Bottom of the lowest band, from local energies, in a body-centred cubic lattice with space group Ia3̄

A particle in the infinite continuum has H = −∇² + V, where

V = 1.5 C₁ + 3 C₂
C₁ = cos 2x + cos 2y + cos 2z
C₂ = sin 2x cos y sin z + cyclic

Lengths are in units of a/2π and energies of (2πħ/a)²/2m, for a cube of side a. Reciprocal vectors G = (h, j, l) have integer entries with h + j + l even, and |G|² = h² + j² + l². Bound the least energy E₀, which is measured from V's mean. “+ cyclic” adds the two images, under x → y → z → x, of all the terms before it in its sum.

Bounds are rounded outwards (lower ones down, upper ones up). Percentages come from the printed numbers.

Term by term V ≥ −(1.5×3 + 3×3) = −13.5, and subdividing the cell proves V ≥ v = −4.51. To improve on E₀ ≥ −4.51, write H = (∇ + ∇S)†·(∇ + ∇S) + ε, with S real and periodic. Here ε = V + ∇²S − |∇S|² is the local energy of exp(−S). The first term is nonnegative and annihilates exp(−S), so min ε ≤ E₀ ≤ max ε (Barta).

Build S from C₁ and C₂. Each symmetrized wave C below has −∇²C = tC, so its coefficient in ∇Cᵢ·∇Cⱼ is that in CᵢCⱼ times (tᵢ + tⱼ − t)/2.

wave | t | size at most
C₁ | 4 | 3
C₂ | 6 | 3
C₃ = cos(2x + 2y) + cos(2x − 2y) + cyclic | 8 | 6
C₄ = sin 3x sin 2y cos z + cyclic | 14 | 3
C₅ = cos 3x sin y sin 2z + cyclic | 14 | 3
C₆ = cos 4x + cos 4y + cos 4z | 16 | 3
C₇ = sin 4x cos y sin z + cyclic | 18 | 3
C₈ = cos(4x + 2y) + cos(4x − 2y) + cyclic | 20 | 6
C₉ = cos(4x + 2z) + cos(4x − 2z) + cyclic | 20 | 6
C₁₀ = cos 3x sin 3y sin 2z + cyclic | 22 | 3
C₁₁ = cos 4x cos 2y cos 2z + cyclic | 24 | 3

C₁² = 3/2 + C₃ + (1/2) C₆, so |∇C₁|² = 6 − 2 C₆
C₁C₂ = (1/2) C₄ + (1/2) C₅ + (1/2) C₇, so ∇C₁·∇C₂ = −C₄ − C₅ − 2 C₇
C₂² = 3/8 + (1/4) C₂ − (1/16) C₃ + (1/4) C₄ − (1/4) C₅ − (1/8) C₆ − (1/16) C₈ + (1/16) C₉ − (1/4) C₁₀ + (1/8) C₁₁, so |∇C₂|² = 9/4 + (3/4) C₂ − (1/8) C₃ − (1/4) C₄ + (1/4) C₅ + (1/4) C₆ + (1/4) C₈ − (1/4) C₉ + (5/4) C₁₀ − (3/4) C₁₁

For S = s₁C₁ + s₂C₂, ε has mean −6 s₁² − 2.25 s₂², and its terms include C₁ times 1.5 − 4 s₁ and C₂ times 3 − 6 s₂ − 0.75 s₂².

The coefficients 0.375 and 0.5 would make ∇²S cancel V. Tuned for a term-by-term estimate, S = 0.16 C₁ + 0.47 C₂ gives
ε = −0.650625 + 0.86 C₁ + 0.014325 C₂ + 0.0276125 C₃ + 0.205625 C₄ + 0.095175 C₅ − 0.004025 C₆ + 0.3008 C₇ − 0.055225 C₈ + 0.055225 C₉ − 0.276125 C₁₀ + 0.165675 C₁₁.
The waves add up to at most 6.594 in size, so E₀ ≥ −7.25, which is no better than v.

Tuned for the true minimum, S = 0.26 C₁ + 0.32 C₂ gives
ε = −0.636 + 0.46 C₁ + 1.0032 C₂ + 0.0128 C₃ + 0.192 C₄ + 0.1408 C₅ + 0.1096 C₆ + 0.3328 C₇ − 0.0256 C₈ + 0.0256 C₉ − 0.128 C₁₀ + 0.0768 C₁₁.
Subdivision proves −1.73 ≤ ε ≤ 1.9 everywhere.

Since min ε is concave in S, it can be maximized numerically, and then proved by subdivision. The listed waves join S in order of their terms' sizes in the last ε above. The shortfall is measured from the upper end of −1.1743 ≤ E₀ ≤ −1.1742, which Ritz's method and a Schur complement give in 629 fully symmetric functions (the ground state is positive, so it has that symmetry).

waves in S | rounded coefficients of C₁, C₂ | E₀ ≥ | relative shortfall | time
C₁ and C₂ | 0.26, 0.32 | −1.72 | 46% | 1.9 s
+ C₄, C₇ | 0.29, 0.36 | −1.58 | 35% | 0.6 s
+ C₅, C₆, C₁₀ | 0.32, 0.40 | −1.36 | 16% | 0.7 s
+ C₃, C₈, C₉, C₁₁ | 0.32, 0.40 | −1.30 | 11% | 0.8 s
+ 11 more from the previous row's ε | 0.34, 0.43 | −1.216 | 3.6% | 1.6 s

Second-order perturbation theory gives −1.5²×(3/2)/4 − 3²×(3/8)/6 ≈ −1.406, which is provably too low, by about 20% of |E₀|.

Scale V by λ, and compare the first row's bound and relative shortfall with those of the Schur complement on the 3 functions of least t, which lowers λV among the rest to a floor proved afresh for each λ. Barta's bounds use the unrounded coefficients.

λ | E₀ at most | floor of λV | rounded coefficients in S | Barta | Schur
0.25 | −0.085848 | −1.13 | 0.088, 0.11 | −0.1650 (92%) | −0.085927 (0.092%)
1 | −1.1742 | −4.51 | 0.26, 0.32 | −1.72 (46%) | −1.240 (5.6%)
4 | −10.0 | −18.1 | 0.60, 0.76 | −11.4 (14%) | −15.6 (56%)
16 | −55.9 | −72.1 | 1.3, 1.6 | −57.9 (3.6%) | −84.5 (51%)

Barta's bound is the higher only at λ = 4 and 16.